A nuclear rotor with a frozen quasiparticle at spin 13/2: bounds from sums of squares

A rigid core with rotational constants a_k = 4, 3, 12 carries a fixed angular momentum j = (0, 0, 9/2). Its energy is Σ a_k (S_k − j_k)², less the constant 243. On the 14 states of S = 13/2, with [S_x, S_y] = iS_z,
H = 4 S_x² + 3 S_y² + 12 S_z² − 108 S_z.
Bound the lowest eigenvalue E.

Bounds are rounded outwards (lower ones down, upper ones up). Gaps come from the printed numbers, unless stated otherwise.

A coherent state along the unit vector n has ⟨S_x²⟩ = 39 n_x² + 3.25, so ⟨H⟩ = 156 n_x² + 117 n_y² + 468 n_z² − 702 n_z + 61.75. At n = (0, 0, 1), E ≤ −172.250. With m the projection on the unrounded best n, the states m = 11/2 and 9/2 lie 6.00 and 29.0 above m = 13/2, and |⟨13/2|H|9/2⟩| ≈ 4.42. Mixing m ≥ 9/2 gives E ≤ −172.9074 and m ≥ 5/2 gives E ≤ −172.9219.

Berezin–Lieb. H is an integral over coherent-state projectors, which resolve the identity, of a function found by S_x → 7.5 n_x and S_x² → 7.5·8 n_x² − 3.75. So E is at least that function's minimum on the sphere. The function is 240 n_x² + 180 n_y² + 720 n_z² − 810 n_z − 71.25. Adding −180 (n² − 1) and completing squares, E ≥ −71.25 + 180 − 405²/540 ≥ −195.000.

Real squares. Adding −3 times the Casimir S_x² + S_y² + S_z² = 48.75 gives H − 146.25 = S_x² + 9 S_z² − 108 S_z. Completing each square, E ≥ 146.25 − 54²/9 ≥ −177.750. Equality would need the sharp values S_x = 0 and S_z = 6, against ΔS_x ΔS_y ≥ |⟨S_z⟩|/2 = 3.

Complex squares are positive too, and bring in the commutators:
A = 1.06 S_x + 0.25 iS_y, A†A = 1.1236 S_x² + 0.0625 S_y² − 0.265 S_z,
B = 9.06 S_z − 53.875, B†B = 82.0836 S_z² − 976.215 S_z + 2902.515625.
With −2.94 times the Casimir,
H − 143.325 = 1.06 S_x² + 0.06 S_y² + 9.06 S_z² − 108 S_z = A†A/1.06 + B†B/9.06 + r S_y² − 53.875²/9.06,
where r = 0.06 − 0.25²/1.06 ≈ 0.0010 > 0. So E ≥ 143.325 − 53.875²/9.06 ≥ −177.041.

Diagonalization gives E ≤ −172.921989, which is about 0.672 below the best coherent state's −172.2500. Gaps are shares of that 0.672. The ground state's unrounded moments give ⟨A†A/1.06⟩ ≈ 0.96, ⟨B†B/9.06⟩ ≈ 3.2 and ⟨r S_y²⟩ ≈ 0.0050. The best sums of squares of polynomials of degree d in the spin give these bounds, beside the (uncertified) moments of their dual solutions. Each row has its own certificate, which isn't printed, so d = 1 can beat the rounded squares above.
d | operators | E ≥ | gap | ⟨S_x²⟩ | ⟨S_y²⟩ | ⟨S_z²⟩ | ⟨S_z⟩ | time
1 | 4 | −177.027773 | 611% | 0.70 | 12.68 | 35.38 | 5.95 | 10 ms
2 | 9 | −172.922011 | 0.0033% | 2.16 | 4.84 | 41.75 | 6.45 | 60 ms
exact | – | −172.921990 | – | 2.16 | 4.84 | 41.75 | 6.45 | –

For other spins, with the linear terms multiplied by S/6.5, the energy, that scale and each method's gap are below. The row S = 13/2 uses the figures above, and the others unrounded ones.
S | E ≤ | scale | Berezin–Lieb | real squares | d = 1 | d = 2
3 | −31.156 | 0.118 | 12013% | 1575% | 1181% | ≤0.01%
13/2 | −172.921 | 0.672 | 3285% | 718% | 611% | 0.0033%
13 | −737.907 | 1.07 | 3505% | 1133% | 1044% | 0.27%
26 | −3049.753 | 0.107 | 64621% | 26457% | 25384% | 40%